Counting the vibrational levels of ²⁷Al⁺–³⁶Ar

Let ρ = r/(3.2 Å) > 0 be the scaled separation in ²⁷Al⁺–³⁶Ar, and u = 1/ρ. Without rotation, in cm⁻¹,

H = −B d²/dρ² + V, B = 0.1068, V = −1146u⁴ + 2416u⁶ − 11517u⁸ + 16402u¹⁰ − 8819u¹² + 1676u¹⁴.

B belongs to the reduced mass 15.42 daltons. V was fitted to counterpoise-corrected CCSD(T) energies in a diffuse triple-zeta basis from 2.5 to 7.1 Å (rms error 0.3% of the depth), so its coefficients are not the true long-range constants. The rounded numbers define H, whose continuum starts at 0.

Bound the number N of negative eigenvalues, and the scattering length of this model. All claims are about this model, not about experiment.

Bounds on the scattering length, and figures marked "at least" or "at most", are rounded outwards (lower ones down, upper ones up).

The substitution ψ(ρ) = ρφ(u) turns ⟨H⟩/B into ∫(φ′² + qφ²)du, where bound states have φ(0) = 0, and

q = V/(Bu⁴) ≈ −10730 + 22620u² − 107800u⁴ + 153600u⁶ − 82570u⁸ + 15690u¹⁰.

The long tail is now a finite well, since q ≥ 0 beyond u ≈ 1.22423. Bargmann's bound is the integral of u|q| over that well, about 8041.03 − 12703.48 + 60506.53 − 96861.1 + 62443.95 − 14821.5 = 6605.43, so N ≤ 6605.

The curve Au⁶ − Cu⁴ is solvable at zero energy, by u·exp(−√(A/B)u²/2) times Laguerre polynomials, and gains a level each time C/√(AB) passes 3, 7, 11, …. It lies under V for A = 1300 and C = 2310, as 1164 + 1116u² − 11517u⁴ + 16402u⁶ − 8819u⁸ + 1676u¹⁰ ≥ 0. Then C/√(AB) = 196.04, so N ≤ 49.

By Sturm's oscillation theorem, N is the number of nodes of the solution of φ″ = qφ that decays into the repulsive wall; it need not vanish at u = 0. Enclose q between staircases and integrate from a point beyond which q ≥ 0. The higher staircase, started with φ = 0, raises H and can only lose nodes. The lower one, started with φ′ = 0, can only gain them. On 4 steps of 0.31, with the phase 0.31√(−q) of each step in units of π:

u | q at most | phase | nodes so far | q at least | phase | nodes so far
1.24 to 0.93 | 800 | – | 0 | −11100 | 10.40 | 10
0.93 to 0.62 | −10900 | 10.30 | 10 | −12400 | 10.99 | 21
0.62 to 0.31 | −9200 | 9.46 | 20 | −11000 | 10.35 | 32
0.31 to 0 | −9400 | 9.57 | 29 | −10800 | 10.25 | 42

These staircases give 29 ≤ N ≤ 42. Once the two counts agree, no level crosses zero between the staircases, and the scattering length −3.2φ′(0)/φ(0) Å lies between theirs. Starting from u = 1.4:

steps | N | scattering length (Å) | time
16 | 35 to 39 | no bound | 60 ms
64 | 37 to 38 | no bound | 200 ms
256 | 37 | [−571, 69] | 20 ms
1024 | 37 | [−191, −105] | 60 ms
4096 | 37 | [−156, −136] | 300 ms
16384 | 37 | [−148.5, −143.9] | 900 ms
65536 | 37 | [−146.8, −145.6] | 4.5 s

So ²⁷Al⁺–³⁶Ar has exactly 37 vibrational levels in this model. Bargmann's integral is 179 times that, and the solvable curve has 12 too many. The semiclassical count, the integer part of ∫√(−q)du/π + 1/4 = 37.632, is right. Gribakin and Flambaum's estimate of the length is −331.479 tan 37.1321980π = −146.17 Å, which is not excluded. Some other isotopes, with 65536 steps:

pair | B | semiclassical | N | scattering length (Å)
²⁷Al⁺–³⁸Ar | 0.1044 | 38.06 | 38 | [1760, 1789]
²⁷Al⁺–⁴⁰Ar | 0.1022 | 38.46 | 38 | [37.73, 38.74]

Gaps and ratios use the printed bounds unless stated. Intermediate decimals and uncertified values are each rounded from full precision.